A ground-state bootstrap for a spin-½ chain with XYY and Z terms

Each site n ∈ ℤ has a spin ½, with Pauli matrices Xₙ, Yₙ, Zₙ, and

H = Σₙ [−XₙYₙ₊₁Yₙ₊₂ − 0.75 Zₙ].

Without a trial state, bound ⟨ZₙZₙ₊₁⟩ and the energy per site, e, in every translation-invariant ground state.

Bounds are rounded outwards (lower ones down, upper ones up). Widths and percentages come from the printed bounds.

A ground state is stationary and no local operator A can lower its energy, so ⟨[H, A]⟩ = 0 and ⟨A†[H, A]⟩ ≥ 0. Here

[H, Xₙ] = 2i(−0.75Yₙ + Xₙ₋₂Yₙ₋₁Zₙ + Xₙ₋₁ZₙYₙ₊₁),
[H, Yₙ] = 2i(0.75Xₙ − ZₙYₙ₊₁Yₙ₊₂),
[H, Zₙ] = 2i(−Xₙ₋₂Yₙ₋₁Xₙ − Xₙ₋₁XₙYₙ₊₁ + YₙYₙ₊₁Yₙ₊₂).

A semidefinite program over locally translation-invariant density matrices on four spins gives only ⟨ZₙZₙ₊₁⟩ ≥ −1. Each line adds one equation, or the real part of one inequality, rescaled and with its strings translated to the origin. It was picked for its gain and brevity, from up to 12 violated ones tried at that step. Its value at the previous optimum and the program's new bound follow. Any last steps that gained almost nothing are left out.
- A = X₂ + iY₂ + Z₁X₂: ⟨3Z₁ + 6Z₁Z₂ + 16X₁Y₂Y₃⟩ ≥ 6 (was −6.00), and now ⟨ZₙZₙ₊₁⟩ ≥ −0.648.
- A = Y₁X₂X₃: ⟨3X₁X₂X₃ − 3Y₁X₂Y₃ − 3Y₁Y₂X₃ + 4Z₁Z₂Z₃ + 4X₁Z₃X₄ + 4Y₁Z₃Y₄⟩ = 0 (was 2.41), and now ⟨ZₙZₙ₊₁⟩ ≥ −0.606.

Starting afresh from ⟨ZₙZₙ₊₁⟩ ≤ 1:
- A = X₁X₂ + 2iY₁X₂: ⟨5Z₁ − 2Z₁Z₂ + 4X₁Y₂Y₃⟩ ≥ 2 (was −2.00), and still ⟨ZₙZₙ₊₁⟩ ≤ 1.
- A = Y₁X₂X₃: ⟨3X₁X₂X₃ − 3Y₁X₂Y₃ − 3Y₁Y₂X₃ + 4Z₁Z₂Z₃ + 4X₁Z₃X₄ + 4Y₁Z₃Y₄⟩ = 0 (was 3.52), and now ⟨ZₙZₙ₊₁⟩ ≤ 0.962.
- A = X₁X₂ + 2iY₁X₂ − Y₁Y₂: ⟨6Z₁ − 3Z₁Z₂ + 4X₁Y₂Y₃ + Y₁X₂Y₃⟩ ≥ 3 (was 1.87), and now ⟨ZₙZₙ₊₁⟩ ≤ 0.934.

Starting afresh from e ≤ 0.973:
- A = X₁X₂ + 2iY₁X₂ − 2Y₁Y₂: ⟨39Z₁ − 18Z₁Z₂ + 28X₁Y₂Y₃ + 8Y₁X₂Y₃⟩ ≥ 18 (was −55.09), and now e ≤ 0.001.
- A = 2X₂ + 2iY₂ + Z₁X₂: ⟨15Z₁ + 12Z₁Z₂ + 52X₁Y₂Y₃⟩ ≥ 24 (was −12.00), and now e ≤ −0.469.
- A = 2X₁X₂ + iX₁Y₂ + 2iY₁X₂: ⟨39Z₁ − 18Z₁Z₂ − 8X₁X₂X₃ + 30X₁Y₂Y₃ − 8X₁Y₂Y₃Z₄⟩ ≥ 18 (was 6.72), and now e ≤ −0.480.

The state may be averaged over complex conjugation and over the Pauli strings that commute with H, which settles many equations. With the remaining ones that fit the window (for single strings A within it), and the inequalities of all A on k adjacent spins, the bounds are as follows. Widths are those of e, relative to the estimate |e| ≈ 0.93538 from the trial state below.

spins | k | equations | ⟨ZₙZₙ₊₁⟩ | e | width / |e| | time
3 | 1 | 0 | −1 to 1 | −1.251 to −0.438 | 87% | 0.07 s
4 | 2 | 2 | −0.574 to 0.932 | −0.970 to −0.575 | 42% | 0.1 s
5 | 3 | 11 | 0.378 to 0.894 | −0.947 to −0.796 | 16% | 0.3 s
6 | 4 | 33 | 0.864 to 0.893 | −0.947 to −0.928 | 2.0% | 4 s

A matrix-product state of bond dimension 32 has ⟨ZₙZₙ₊₁⟩ = 0.8849 and proves e ≤ −0.93538. On six spins:

conditions | ⟨ZₙZₙ₊₁⟩
equations only | −1 to 0.899
equations, k = 1 | −0.662 to 0.896
equations, k = 2 | −0.345 to 0.894
equations, k = 3 | 0.417 to 0.893
equations, k = 4 | 0.864 to 0.893
e ≤ −0.93538 only | 0.809 to 0.925
equations, k = 4, e ≤ −0.93538 | 0.865 to 0.887

The interval from commutators, of width 0.029, is 4.0 times narrower than the one from the trial energy, of width 0.116. On six spins positivity alone gives e ≥ −0.947, and commutators add nothing to these digits. Without a trial state, the best bounds are 0.864 ≤ ⟨ZₙZₙ₊₁⟩ ≤ 0.893 and −0.947 ≤ e ≤ −0.928. They come from the first table's row for six spins. The programs' certificates are not printed.